Slowest relaxation of a stirred mixture of 3 species

N particles react by
2A ⇌ 2B, k = 1 forward, 4 back
2A ⇌ B + C, k = 1 forward, 4 back
A + B ⇌ A + C, k = 1 forward, 1 back
A + B ⇌ 2C, k = 1 forward, 2 back
A + C ⇌ 2C, k = 1 forward, 2 back
2B ⇌ B + C, k = 1 forward, 1 back
at rates k·nn′/N, or k·n(n − 1)/N for like reactants. Bound the master equation's least nonzero decay rate Δ, over all compositions, as N → ∞.

All bounds are rounded outwards (lower ones down, upper ones up). The percentage width comes from the printed bounds.

Write dp/dt = −Hp/N. Detailed balance holds at A:B:C = 2:1:1, so H is similar to a sum of positive terms hᵢⱼ, one for each pair of particles. Two particles: H = [[4,−8,−4], [−2,10,−1], [−2,−2,5]] on AA,BB,BC; H = [[2,−1,−4], [−1,2,−4], [−1,−1,8]] on AB,AC,CC. So a pair term has norm 12.

Upper bounds. The fractions obey a′ = −4a² − ab − ac + 8b² + 8bc + 4c², b′ = 3a² − 2ab + ac − 9b² − 3bc + 2c², c′ = a² + 3ab + b² − 5bc − 6c². Near an equilibrium, linear observables are eigenfunctions up to an error of order 1/√N, so each nonzero eigenvalue x of the linearized dynamics is at least Δ. Its matrix is minus the Jacobian. For example, by composition A:B:C,
2:1:1 has [[18,−22,−14], [−11,25,−3], [−7,−3,17]]/4, x(x² − 15x + 52) = 0, so Δ ≤ (15 − √17)/2 ≤ 5.4385.

Lower bounds. H² sums products of pair terms that coincide (≥ 0), share one particle (T) or are disjoint (R ≥ 0). If T + tR ≥ κH for n particles and some fixed t, averaging over the n-subsets of N particles gives T + tR(n − 3)/(N − 3) ≥ κH(N − 2)/(n − 2). For large N the left side is at most H², so Δ ≥ κ/(n − 2). For n = 3, κ is the least generalized eigenvalue away from the zero mode. On the class of connected states on which H acts:
AAA,AAB,AAC,ABB,ABC,ACC,BBB,BBC,BCC,CCC: H = [[12,0,0,−8,−4,0,0,0,0,0], [0,8,−2,0,0,−4,−24,−8,0,0], [0,−2,8,0,0,−4,0,−8,−8,0], [−6,0,0,14,−2,0,0,0,−4,0], [−6,0,0,−4,9,−2,0,0,−4,−12], [0,−2,−2,0,−1,12,0,0,0,−12], [0,−2,0,0,0,0,30,−2,0,0], [0,−2,−2,0,0,0,−6,20,−2,0], [0,0,−2,−2,−1,0,0,−2,18,0], [0,0,0,0,−1,−2,0,0,0,24]], T = [[96,0,0,−88,−40,8,0,0,48,48], [0,82,−8,0,4,−36,−552,−104,32,48], [0,−8,50,16,12,−36,96,−88,−136,48], [−66,0,8,124,−11,4,0,8,−84,24], [−60,4,12,−22,78,−18,0,8,−56,−264], [6,−18,−18,4,−9,96,48,32,20,−312], [0,−46,8,0,0,8,606,−70,4,0], [0,−26,−22,4,2,16,−210,260,−46,0], [18,8,−34,−42,−14,10,12,−46,214,12], [6,4,4,4,−22,−52,0,0,4,396]], κ = −4.826
That proves nothing.

Lower bounds on Δ as n grows. Knabe's version uses only the n-particle gap ε and the pair term's norm, and the other columns are κ/(n − 2):
n | largest matrix | gap ε of H ≥ | Knabe (ε − 12)/(n − 2) | t = 0 | t = 1 | t = 100 | seconds
3 | 10 | 1.783 | none | fails (≈ −4.8) | fails (≈ −4.8) | fails (≈ −4.8) | 0.01
4 | 15 | 4.747 | none | fails (≈ −2.6) | fails (≈ −1.2) | 3.39 | 0.02
5 | 21 | 8.802 | none | fails (≈ −1.3) | 0.494 | 5.415 | 0.02
7 | 36 | 20.28 | 1.656 | fails (≈ −0.063) | 2.56 | 5.427 | 0.03
10 | 66 | 46 | 17/4 | 0.723 | 4.80 | 5.4322 | 0.05
15 | 136 | 74.82 | 4.83 | 1.27 | 5.18 | 5.4348 | 0.09
25 | 351 | 129.2 | 5.09 | 1.68 | 5.29 | 5.4364 | 0.6

So 5.4364 ≤ Δ ≤ 5.4385, a width of 0.039% of the upper bound. A worst state (uncertified) at n = 25, t = 100 has mean composition 48:25:27%, against 50:25:25% for the best equilibrium above.